The equation of state of the Hubbard model on the Shastry–Sutherland lattice

Spin-½ electrons move on an infinite two-dimensional lattice with sites A, B, C and D in each cell. Each cell's bonds, with the far end's cell offset in brackets, are of two types:
  α (sides): A–B, A–C, B–D, C–D, B–A(1,0), D–C(1,0), C–A(0,1), D–B(0,1), with t = 1
  β (dimers): A–D, B–C(1,−1), with t = 0.7
Each site has five bonds.

  H = −Σ_bonds t T_ij + Σ_sites U d_i,

with T_ij = Σ_σ (c†_iσ c_jσ + h.c.), n_i = n_i↑ + n_i↓ and d_i = n_i↑ n_i↓. Here U = 5. Let e(n) be the ground-state energy per site at n electrons per site. What do bounds on it prove about the chemical potential, the charge gap at n = 1 and phase separation?

Bounds are rounded outwards (lower ones down, upper ones up), and the lines' intercepts down; a tiny safety margin can shift even round values. Percentages come from the printed numbers.

Lower bounds come from Anderson's argument. In a symmetry-averaged state equivalent terms have equal means, so one cell of H − μ Σ n_i has the same mean as any cluster operator h with the same total coefficient for each type of term. That mean is at least the lowest level of h over all particle numbers. All sites are equivalent. The coefficients are optimized on the sites A00 B00 C00 D00, and then on B01 C10 A11 B11 C11 D11 B12 C21, there with T_ij and S_i·S_j allowed on further pairs (S_i the spin at i), in 4 s a point. Sites are named by position, so B10 is site B of cell (1,0). Upper bounds are from mean-field states or strips in matrix-product states of bond dimension up to 64. The gap between the two is given relative to the energy that the upper bound gains over uncorrelated sites, filled at random so as to minimize just the on-site terms.

At n = 1, with sites numbered from 1 as listed, the coefficients on four sites, at μ = 2.74, round to
  h = −8(T_12 + T_13 + T_24 + T_34)/4 − 1.4 T_14 + 13.59(d_1 + d_4)/2 + 6.41(d_2 + d_3)/2 − 6.19(n_1 + n_4)/2 − 4.77(n_2 + n_3)/2.
With 0, 1, 2, … electrons the lowest levels are about 0.00, −7.58, −14.06, −15.89, −16.193, −15.88, −12.77, −7.55, −1.92. The proved minimum gives e ≥ [−16.1929 + 2.74 × 4]/4 ≥ −1.309.

The table's other lower bounds, including all those on 8 sites, come from separate certificates that are not shown. Unless stated otherwise, what follows uses the better lower bound in each row. Each certificate holds at every density, as a line of slope μ below e(n).
n | lower bound, 4 sites | lower bound, 8 sites | upper bound | uncorrelated sites | gap | the better bound's line
1/4 | −1.176 | −1.122 | −0.866 | 0 | 30% | −0.061 − 4.246n
1/2 | −2.117 | −1.547 | −1.183 | 0 | 31% | −1.08 − 0.934n
3/4 | −1.826 | −1.543 | −1.113 | 0 | 39% | −2.245 + 0.936n
1 | −1.309 | −1.075 | −0.706 | 0 | 52% | −4.11 + 3.035n
5/4 | −0.305 | −0.135 | 0.273 | 1.250 | 42% | −5.967 + 4.665n
3/2 | 1.039 | 1.237 | 1.550 | 2.500 | 33% | −8.267 + 6.336n
7/4 | 2.924 | 2.968 | 3.105 | 3.750 | 21% | −10.829 + 7.884n
Exactly, e(0) = 0 and e(2) = 5.

Since e is convex, its slopes on either side of n lie between those of any chords to a lower and a higher density. The best chords give:
  n = 1/4: μ ≥ (−1.122 − 0)/0.25 ≥ −4.49 and μ ≤ (−1.183 + 1.122)/0.25 ≤ −0.24
  n = 1/2: μ ≥ (−1.547 + 0.866)/0.25 ≥ −2.73 and μ ≤ (−0.706 + 1.547)/0.5 ≤ 1.69
  n = 3/4: μ ≥ (−1.543 + 0.866)/0.5 ≥ −1.36 and μ ≤ (−0.706 + 1.543)/0.25 ≤ 3.35
  n = 1: μ ≥ (−1.075 + 1.183)/0.5 ≥ 0.21 and μ ≤ (1.550 + 1.075)/0.5 ≤ 5.25
  n = 5/4: μ ≥ (−0.135 + 0.706)/0.25 ≥ 2.28 and μ ≤ (3.105 + 0.135)/0.5 ≤ 6.48
  n = 3/2: μ ≥ (1.237 + 0.706)/0.5 ≥ 3.88 and μ ≤ (3.105 − 1.237)/0.25 ≤ 7.48
  n = 7/4: μ ≥ (2.968 − 1.550)/0.25 ≥ 5.67 and μ ≤ (5 − 2.968)/0.25 ≤ 8.13
The charge gap at n = 1, the jump of the slope, is at most 5.25 − 0.21 = 5.04. Chords cannot show that it is positive.

If two densities coexist, e is linear between them. That rules out these pairs, and any that enclose them:
  0 and 1/2: mixed with weights 1/2 and 1/2, they have energy at least −0.774, but e(1/4) ≤ −0.866;
  1/4 and 1: mixed with weights 2/3 and 1/3, they have energy at least −1.107, but e(1/2) ≤ −1.183;
  1/2 and 5/4: mixed with weights 1/3 and 2/3, they have energy at least −0.606, but e(1) ≤ −0.706;
  3/4 and 3/2: mixed with weights 2/3 and 1/3, they have energy at least −0.617, but e(1) ≤ −0.706;
  1 and 7/4: mixed with weights 1/3 and 2/3, they have energy at least 1.620, but e(3/2) ≤ 1.550;
  3/2 and 2: mixed with weights 1/2 and 1/2, they have energy at least 3.118, but e(7/4) ≤ 3.105.

At a given μ the density minimizes e − μn. A line a + sn and a trial value Φ of e − μn then require a + (s − μ)n ≤ Φ.
  At μ = −2 the state with n = 1/4 reaches −0.366, so n ≥ (−0.366 + 0.061)/(−4.246 + 2) ≥ 0.13 and n ≤ (−0.366 + 2.245)/(0.936 + 2) ≤ 0.64.
  At μ = 0.5 the state with n = 3/4 reaches −1.488, so n ≥ (−1.488 + 0.061)/(−4.246 − 0.5) ≥ 0.30 and n ≤ (−1.488 + 4.110)/(3.035 − 0.5) ≤ 1.04.
  At μ = 3 the state with n = 1 reaches −3.706, so n ≥ (−3.706 + 2.245)/(0.936 − 3) ≥ 0.70 and n ≤ (−3.706 + 5.967)/(4.665 − 3) ≤ 1.36.
  At μ = 5.5 the state with n = 3/2 reaches −6.700, so n ≥ (−6.700 + 4.110)/(3.035 − 5.5) ≥ 1.05 and n ≤ (−6.700 + 10.829)/(7.884 − 5.5) ≤ 1.74.